When does a Dirac level dive? Critical couplings of a Coulomb field with a conical cap in two dimensions

In the continuum in two dimensions (ħ = c = 1, unit mass), the radial Dirac equations are G′ + κG/r = (1 + E − V)F and F′ − κF/r = (1 − E + V)G. Here V = −ζf, with f = (2 − r/0.02)/0.02 for r < 0.02 and 1/r beyond. For κ = −1/2, 1/2 and −3/2, bound the ζ at which the lowest level reaches the lower continuum, E = −1. Errors are relative to that ζ.

Bounds are rounded outwards (lower ones down, upper ones up). Errors come from the printed numbers.

At E = −1, eliminating F leaves the form ∫[(G′ + κG/r)²/(ζf) + (2 − ζf)G²] dr, which is positive until the level dives. Completing the square with any y(r) gives ζ ≥ inf L, where L = (2 + y′ − 2κy/r)/((1 + y²)f). Setting the form to zero for a trial G, with averages in G², gives ζ ≤ (1 + √(1 + PK))/P, with P = ⟨f⟩ and K = ⟨(G′/G + κ/r)²/f⟩. From a simple start, and with coefficients from convex optimization, each step adds the term that does best and can be rounded and proved in interval arithmetic, with near ties going to the shorter formula. A few of the others, picked by rank, are compared with it, using unrounded and uncertified optima. The tables give L at a few radii, the lower bound's error, and the time to round and prove it. Errors are measured from the middle of a validated node count's interval.

Take κ = −1/2.
1. With y = 1, L = (2 + 1/r)/(2f) ≥ 0.519, tightest at r ≈ 0.020.
2. Adding ln(1 + 200r) removes 80% of the error. That gain would be 93% as large with 1/(0.05 + r) and 43% with r e^(−5r). The constant drops out. With y = 0.4 ln(1 + 200r), y′ + y/r = 0.4 ln(1 + 200r)/r + 80/(1 + 200r) and L ≥ 0.705, tightest at r ≈ 0.018 and 0.22.
3. Adding r e^(−100r) removes 35% of the error. That gain would be 97% as large with r/(0.0001 + r²) and under 1% with e^(−50r). With y = 0.388 ln(1 + 200r) − 28r e^(−100r), y′ + y/r = 0.388 ln(1 + 200r)/r + 77.6/(1 + 200r) + 56(50r − 1)e^(−100r) and L ≥ 0.721, tightest at r ≈ 0.013 and 0.20.
4. Adding r e^(−50r) removes 31% of the error. That gain would be 91% as large with r/(0.05 + r) and under 1% with a constant. With y = 0.377 ln(1 + 200r) − 32r e^(−100r) + 5r e^(−50r), y′ + y/r = 0.377 ln(1 + 200r)/r + 75.4/(1 + 200r) + 64(50r − 1)e^(−100r) + (10 − 250r)e^(−50r) and L ≥ 0.73, tightest at r ≈ 0.014 and 0.087.
A node count gives 0.7503 < ζ < 0.7504.
step | L(0.003) | L(0.016) | L(0.056) | L(0.21) | L(0.9) | error | time
1 | 1.813 | 0.537 | 0.556 | 0.710 | 1.400 | 31% | 10 ms
2 | 1.197 | 0.714 | 0.739 | 0.709 | 0.803 | 6.0% | 40 ms
3 | 0.810 | 0.726 | 0.756 | 0.722 | 0.829 | 3.9% | 80 ms
4 | 0.809 | 0.733 | 0.739 | 0.733 | 0.854 | 2.7% | 0.1 s
G = √r e^(−10r) has P ≈ 17.5800 and K = ⟨10²/f⟩ ≈ 10.0143, so ζ ≤ 0.814 (8.5%). G = √r e^(−4.9√r) has P ≈ 13.1792 and K = ⟨(2.45/√r)²/f⟩ ≈ 6.19317, so ζ ≤ 0.766 (2.1%).

Take κ = 1/2.
1. With y = −1, L = (2 + 1/r)/(2f) ≥ 0.519, tightest at r ≈ 0.020.
2. Adding 1/√r removes 72% of the error. That gain would be 92% as large with 1/r. With y = 0.3 − 0.22/√r, y′ − y/r = −0.3/r + 0.33/r^(3/2) and L ≥ 0.792, tightest at r ≈ 0.017 and 0.15.
3. Adding r/(0.02 + r) removes 58% of the error. That gain would be 92% as large with r/(0.0001 + r²). With y = 5.9 − 0.682/√r − 4.98r/(0.02 + r), y′ − y/r = −5.9/r + 1.023/r^(3/2) + 4.98r/(0.02 + r)² and L ≥ 0.852, tightest at r ≈ 0.014 and 0.097.
A node count gives 0.8956 < ζ < 0.8957.
step | L(0.003) | L(0.013) | L(0.039) | L(0.14) | L(0.8) | error | time
1 | 1.813 | 0.585 | 0.539 | 0.640 | 1.300 | 42% | 10 ms
2 | 1.394 | 0.817 | 0.872 | 0.796 | 1.664 | 12% | 70 ms
3 | 0.877 | 0.852 | 0.895 | 0.859 | 1.469 | 4.9% | 0.2 s
G = r^(3/2) e^(−23r) has P ≈ 15.2058 and K = ⟨(2/r − 23)²/f⟩ ≈ 16.0558, so ζ ≤ 1.096 (22%). G = r^(3/2) e^(−10r^(1/3)) has P ≈ 7.91744 and K = ⟨(2/r − 10/(3r^(2/3)))²/f⟩ ≈ 4.84528, so ζ ≤ 0.919 (2.6%).

Take κ = −3/2.
1. With y = 1, L = (2 + 3/r)/(2f) ≥ 1.51, tightest at r ≈ 0.020.
2. Adding r/(0.02 + r) removes 76% of the error. That gain would be 90% as large with r/(0.0001 + r²). The constant drops out. With y = 1.37r/(0.02 + r), y′ + 3y/r = 137(2 + 75r)/(1 + 50r)² and L ≥ 1.651, tightest at r ≈ 0.018 and 0.13.
3. Adding r e^(−10r) removes 31% of the error. That gain would be 98% as large with r/(0.01 + r²). With y = 1.6r/(0.02 + r) − 5r e^(−10r), y′ + 3y/r = 160(2 + 75r)/(1 + 50r)² + (50r − 20)e^(−10r) and L ≥ 1.665, tightest at r ≈ 0.019 and 0.081.
A node count gives 1.6962 < ζ < 1.6963.
step | L(0.009) | L(0.023) | L(0.059) | L(0.16) | L(0.6) | error | time
1 | 2.16 | 1.52 | 1.56 | 1.66 | 2.10 | 11% | 10 ms
2 | 1.927 | 1.682 | 1.684 | 1.655 | 1.893 | 2.7% | 50 ms
3 | 2.006 | 1.683 | 1.671 | 1.683 | 1.751 | 1.8% | 90 ms
G = r^(3/2) e^(−33r) has P ≈ 21.5504 and K = ⟨33²/f⟩ ≈ 66.0613, so ζ ≤ 1.80 (6.1%). G = r² e^(−16r^(1/3)) has P ≈ 14.5407 and K = ⟨(0.5/r − 16/(3r^(2/3)))²/f⟩ ≈ 38.9824, so ζ ≤ 1.708 (0.69%).

The local and trial bounds alone prove that κ = −1/2 dives before κ = 1/2, and prove that κ = 1/2 dives before κ = −3/2.